Exactly solvable pieces for the spin-1/2 Heisenberg model on the anisotropic honeycomb lattice, J = (1, 1/4)

Spins 1/2 sit on the infinite anisotropic honeycomb lattice. Its 2D cell has two sites (A1, A2), and A2(−1,0) is A2 shifted by (−1,0) cells. Each cell's three bonds form two symmetry classes:
class 1, J₁ = 1: A1–A2, A1–A2(−1,0) (making chains)
class 2, J₂ = 1/4: A1–A2(0,−1) (making dimers)
H = Σ J Sᵢ·Sⱼ counts each bond once, with ħ = 1. Bound the ground-state energy per site, e.

Decimal bounds are rounded outwards (lower ones down, upper ones up). Gaps and percentages come from the printed numbers.

Let cₖ be the mean of ⟨S·S⟩ over class k. The classes have 1 and 1/2 bonds per site, so e = c₁ + (1/8)c₂. An operator inequality on a small piece, averaged over its symmetry copies, constrains c₁ and c₂ in any state. Minimizing e under such constraints gives a lower bound. A piece's sites are numbered as listed, and a sum of spins shares its letter with its quantum number.

Single bonds allow −3/4 ≤ c₁, c₂ ≤ 1/4, so e ≥ −27/32, with the optimum c = (−3/4, −3/4).

Stars.
(a) On the two-arm star {A1, A2, A2(−1,0)}, K = S₂+S₃ and T = S₁+K give S₁·K = (1/2)T(T+1) − (1/2)K(K+1) − 3/8, with minimum −1 at (K, T) = (1, 1/2) (next 0 at (0, 1/2), then 1/2 at (1, 3/2)). Its two bonds of class 1 give 2c₁ ≥ −1, which the last optimum's −3/2 violates.
(b) On the three-arm star {A1, A2, A2(−1,0), A2(0,−1)}, K = S₂+S₃+S₄ and T = S₁+K give S₁·K = (1/2)T(T+1) − (1/2)K(K+1) − 3/8, with minimum −5/4 at (K, T) = (3/2, 1) (next −3/4 at (1/2, 0), then 1/4 at (1/2, 1)). Its bonds 1–2, 1–3 (class 1) and 1–4 (class 2) give 2c₁ + c₂ ≥ −5/4, which the last optimum's −9/4 violates.
By (a) and (b), e = (3/8)(2c₁) + (1/8)(2c₁ + c₂) ≥ −3/8 − 5/32 = −17/32, now at c = (−1/2, −1/4).

Trial states give upper bounds.
Put A2 down and A1 up in every cell. Then 2 of 2 and 1 of 1 bonds are antiparallel, so c = (−1/4, −1/4) and e ≤ −9/32 = −0.28125.
On each antiparallel bond of class 1, with i up and j down, now apply exp(−2iθ SˣᵢSʸⱼ), and write s = sin θ, u = cos θ. These gates commute, and a partner of spin S shortens a site's mean spin by u^(2S). Summing 2S over a site's partners gives m = 2. With g = uᵐ⁻¹, a gated bond's ⟨S·S⟩ is multiplied by gᵢgⱼ + s(gᵢ + gⱼ), and any other's by u^(2S) for each partner that its ends don't share:
  c₁ = −(1/4)u² − (1/2)su
  c₂ = −(1/4)u⁴
At s = 0.49, c ≈ (−0.4035, −0.1444) and e ≤ −0.4215.
Or isolate the bond {A1, A2}, repeated in every cell. Rotation-averaged ground states make all other bonds vanish. So e ≤ (−3/4)/2 = −3/8 = −0.375.

Each row keeps the pieces above it, except in the last column. Gaps run from the exact fractions above to the −0.4215 of the gated state, relative to its magnitude.
pieces added | inequalities kept for these pieces (the strongest for each left side) | e ≥ | gap | e ≥ from these and single bonds
single bonds | 4 | −0.8438 | 100% | −0.8438
stars | 3 | −0.5313 | 26% | −0.5313
Of the inequalities kept in all rows together, one isn't printed above, as no bound in the table needs it.

So −0.5313 ≤ e ≤ −0.4215. The gated state leaves slack 0.1930 in (a) and 0.2986 in (b). Multiplied by 3/8 and 1/8, that is 66% and 34% of the gap of 0.1098. With e ≤ −0.4215, the inequalities above force −0.500 ≤ c₁ ≤ −0.353; c₂ ≥ −0.543. Separable pairs have c₁ ≥ −1/4, so there are entangled bonds in class 1.

Varying J₂ alone needs no new inequality. The bound is then a broken line:
J₂ | optimal c | e ≥
0 to 1 | (−1/2, −1/4) | −1/2 − (1/8)J₂
1 to 2 | (−1/4, −3/4) | −1/4 − (3/8)J₂